Consistent marginals for a spin-(½, ½, 1, ½, 1) Heisenberg strip with five sites, one pentagon and one hexagon per cell

Each cell n ∈ ℤ has spins aₙ, bₙ, cₙ, dₙ and fₙ of lengths ½, ½, 1, ½ and 1 (ħ = 1), and

H = Σₙ [aₙ·bₙ + aₙ·dₙ + bₙ·fₙ + cₙ·dₙ + cₙ·fₙ + dₙ·bₙ₊₁ + fₙ·cₙ₊₁].

Bound the ground-state energy per cell, e, by requiring a cluster's density matrix to look translation invariant.

Gaps and percentages come from the printed, rounded numbers, unless stated otherwise.

On the consecutive sites a₁, b₁, c₁, d₁, f₁, a₂, b₂, c₂ (written a₁…c₂), sharing each term equally among its copies gives

K = (1/2) (a₁·b₁ + a₂·b₂) + a₁·d₁ + b₁·f₁ + c₁·d₁ + c₁·f₁ + d₁·b₂ + f₁·c₂,

whose translates add up to H. The lowest sectors of K begin at −5.030 for total spin ½ (43 multiplets), −5.08501 for 3/2 (59) and −4.720 for 5/2 (46). So e ≥ −5.0851 (bounds are verified and rounded outwards). Averaged over translations, the true state has the same reduced density matrix (marginal) on a₁b₁c₁ and a₂b₂c₂, and minimizing ⟨K⟩ under that condition raises the bound to −4.9978. To see what matters, each row below requires one more operator to have the same mean on all its copies in the cluster. Each was picked for its gain and simplicity, from up to 13 tried at that step.

operator | copies' means in the previous optimal density matrix | e ≥ | part of the full gain so far | lost if only this row is dropped (from unrounded values)
aₙ·bₙ | 0.16, −0.62 | −5.0325 | 60% | 11%
aₙ·cₙ | −0.19, −0.35 | −5.0275 | 66% | 31%
bₙ·cₙ | 0.27, 0.14 | −5.0101 | 86% | 34%
{aₙ·cₙ, cₙ·bₙ} (anticommutator) | −0.804, −0.847 | −4.9978 | 100% | 14%

The multipliers of these conditions add terms that cancel between translates. Rounded, they give the certificate

K′ = −0.25 a₁·b₁ + 1.25 a₂·b₂ + a₁·d₁ + b₁·f₁ + c₁·d₁ + c₁·f₁ + d₁·b₂ + f₁·c₂ + 0.25 a₁·c₁ − 0.25 a₂·c₂ + 0.5 b₁·c₁ − 0.5 b₂·c₂ + 0.5 {a₁·c₁, c₁·b₁} − 0.5 {a₂·c₂, c₂·b₂}.

The lowest sectors of K′ begin at −5.001104 for total spin ½, −4.926 for 3/2 and −4.682 for 5/2. So e ≥ −5.0012. The last row's −4.9978 uses the multipliers before rounding, in a separate certificate.

Matrix-product states of bond dimension χ give e ≤ −3.987 (χ = 2), −4.404 (χ = 4), −4.512 (χ = 8), −4.561 (χ = 16) and −4.579 (χ = 32). The best product state found has −3.392, so the correlation energy is about 1.187. The table's three lower bounds impose no condition, equal means for the terms of H, and equal marginals. The gap from the third to −4.579 is given relative to the correlation energy.

best cluster tried of each length | states | no condition | terms of H | marginals | gap | time
d₁…f₂ | 432 | −5.107 | −5.107 | −5.106 | 44% | 0.4 s
a₁…c₂ | 864 | −5.0851 | −5.0325 | −4.9978 | 35% | 0.4 s
f₁…c₃ | 2592 | −5.108 | −4.952 | −4.896 | 27% | 1 s
a₁…f₂ | 5184 | −5.053 | −4.927 | −4.881 | 25% | 4 s

Hence −4.881 ≤ e ≤ −4.579. The lower bound comes from the marginals on a₁…f₂, by a separate certificate that is not printed. On a₁…f₂, operators outside H close 13% of the gap left at −4.927.

uncertified mean (a selection) | optimum on 8 spins | on 10 | trial state
aₙ·bₙ | −0.624 | −0.313 | −0.292
aₙ·dₙ | 0.040 | −0.313 | −0.287
bₙ·fₙ | −0.478 | −0.541 | −0.534
cₙ·dₙ | −0.842 | −0.541 | −0.538
cₙ·fₙ | −1.268 | −1.318 | −1.270
dₙ·bₙ₊₁ | −0.311 | −0.431 | −0.367
fₙ·cₙ₊₁ | −1.514 | −1.425 | −1.291
aₙ·cₙ | −0.282 | 0.071 | 0.059

The optimum has entropy 1.05 bits on a₁…c₂ but 2.15 on a₁b₁c₁, a drop that no translation-invariant state can have. On a₁…f₂ the drop is 3.4 bits.